Closed-walk bounds for the Γ-matrix Kitaev model on the square-octagon lattice with centred squares, K = (1, 1, 1)

Spins 3/2, each with five anticommuting Hermitian matrices Γ that square to 1, sit on the infinite square-octagon lattice with centred squares. Its 2D cell has five sites (A1 to A4, B), and A3(0,−1) is A3 shifted by (0,−1) cells. Each cell's ten bonds form three symmetry classes:
class 1, K₁ = 1: A1–A2, A1–A4, A2–A3, A3–A4 (making squares)
class 2, K₂ = 1: A1–A3(0,−1), A2–A4(1,0) (making dimers)
class 3, K₃ = 1: A1–B, A2–B, A3–B, A4–B (spokes, making four-arm stars)
A site uses a different Γ for each of its bonds in H = Σ K ΓᵢΓⱼ. Bound the ground-state energy per site, e, without assuming a flux sector.

Bounds are rounded outwards (lower ones down, upper ones up), and any percentage after “over” down. Gaps come from the printed bounds.

Kitaev's mapping turns H into free Majorana fermions with conserved bond signs uᵢⱼ = −uⱼᵢ = ±1. For the best signs, e = −⟨|ε|⟩/2, averaged over the eigenvalues ε of Mᵢⱼ = iKuᵢⱼ. Row sums show |ε| ≤ 4. The moments μₙ = ⟨εⁿ⟩ count closed walks, and odd loops cancel against their reverses. Let w₁, w₂ be the mean product of iu around these loops, from −1 (π flux) to 1:
w₁: A1–A2–A3–B, four squares a cell
w₂: A1–A2–A3–A4, one square a cell
With ΣK² = 4 at A1 and 4 at B,
  μ₂ = 4
  μ₄ = 28 + (32/5)w₁ + (8/5)w₂
  μ₆ = 1136/5 + (528/5)w₁ + (144/5)w₂
  μ₈ = 9924/5 + (6848/5)w₁ + (1984/5)w₂ + (144/5)v
where −1 ≤ v ≤ 1 averages the three further loops a cell that 8 steps can trace.

Cauchy–Schwarz gives e ≥ −√μ₂/2 ≥ −1.0000. An even polynomial that touches t = |ε| from above at 1 and 5/2 uses more:
  1475 + 2211t² − 272t⁴ + 16t⁶ − 3430t = (t − 1)²(2t − 5)²(59 + 28t + 4t²) ≥ 0.
Averaging gives 3430⟨|ε|⟩ ≤ 31691/5 − (256/5)w₁ + (128/5)w₂, which is at most 6415, at w₁ = −1 and w₂ = 1. So e ≥ −1283/1372 > −0.9352.

For a trial sector, take u = 1 along each bond as listed, but −1 on A3–A4, A4–B and A1(0,1)–A4(0,1), repeated by (1,1) and (1,−1). Then w₁ = −1 and w₂ = 1, and this sector has μ₄ = 116/5 and μ₆ = 752/5. Hölder's inequality gives e ≤ −√(μ₂³/μ₄)/2 ≤ −0.8304, and polynomials under |ε| of degree 8, 12 and 60 give −0.8820, −0.8990 and −0.9157. An uncertified band sum is −0.9158.

Any even polynomial above |ε| on [0, 4] bounds e from below once every loop is given its worst flux. A linear program picks one of each degree, and Sturm's theorem checks it. An entry keeps the bound of an earlier polynomial, of the same or a lower degree, where that is higher. The last two columns describe the uncertified optimum, and like the gap they use the loop relations.
degree | loop types | e ≥ | with loop relations | relative gap to −0.9157 | touches at t | w₁, w₂
2 | 0 | −1.0000 | −1.0000 | 9.2% | 2.0 | –
4 | 2 | −0.9857 | −0.9733 | 6.3% | 1.8, 4.0 | −1, 1
6 | 2 | −0.9336 | −0.9332 | 1.9% | 1.1, 2.6 | −1, 1
8 | 4 | −0.9336 | −0.9298 | 1.5% | 1.1, 2.5, 4.0 | −1, 1
10 | 15 | −0.9336 | −0.9209 | 0.57% | 0.8, 2.1, 2.8 | −0.99, 1
12 | 40 | −0.9336 | −0.9201 | 0.48% | 0.7, 2.0, 2.7, 4.0 | −1, 1
14 | 142 | −0.9336 | −0.9179 | 0.24% | 0.7, 1.8, 2.5, 2.9 | −0.99, 1
Two loops of type 1 merge into one of type 2, whose sign is their product. That relation requires −2w₁ − w₂ ≤ 1. Without the relations, the optimum at degree 4 has w₁ = −1 and w₂ = −1, which makes the left side 3.

The best lower bound is the table's entry for degree 14 with loop relations, from a separate polynomial that isn't printed. So −0.9179 ≤ e ≤ −0.9157. At degree 14 with the loop relations, w₁ ≥ −0.81 would force e ≥ −0.9156, so over 90% of those squares have π flux; and w₂ ≤ 0.62 would force e ≥ −0.9156, so over 81% of those squares have zero flux.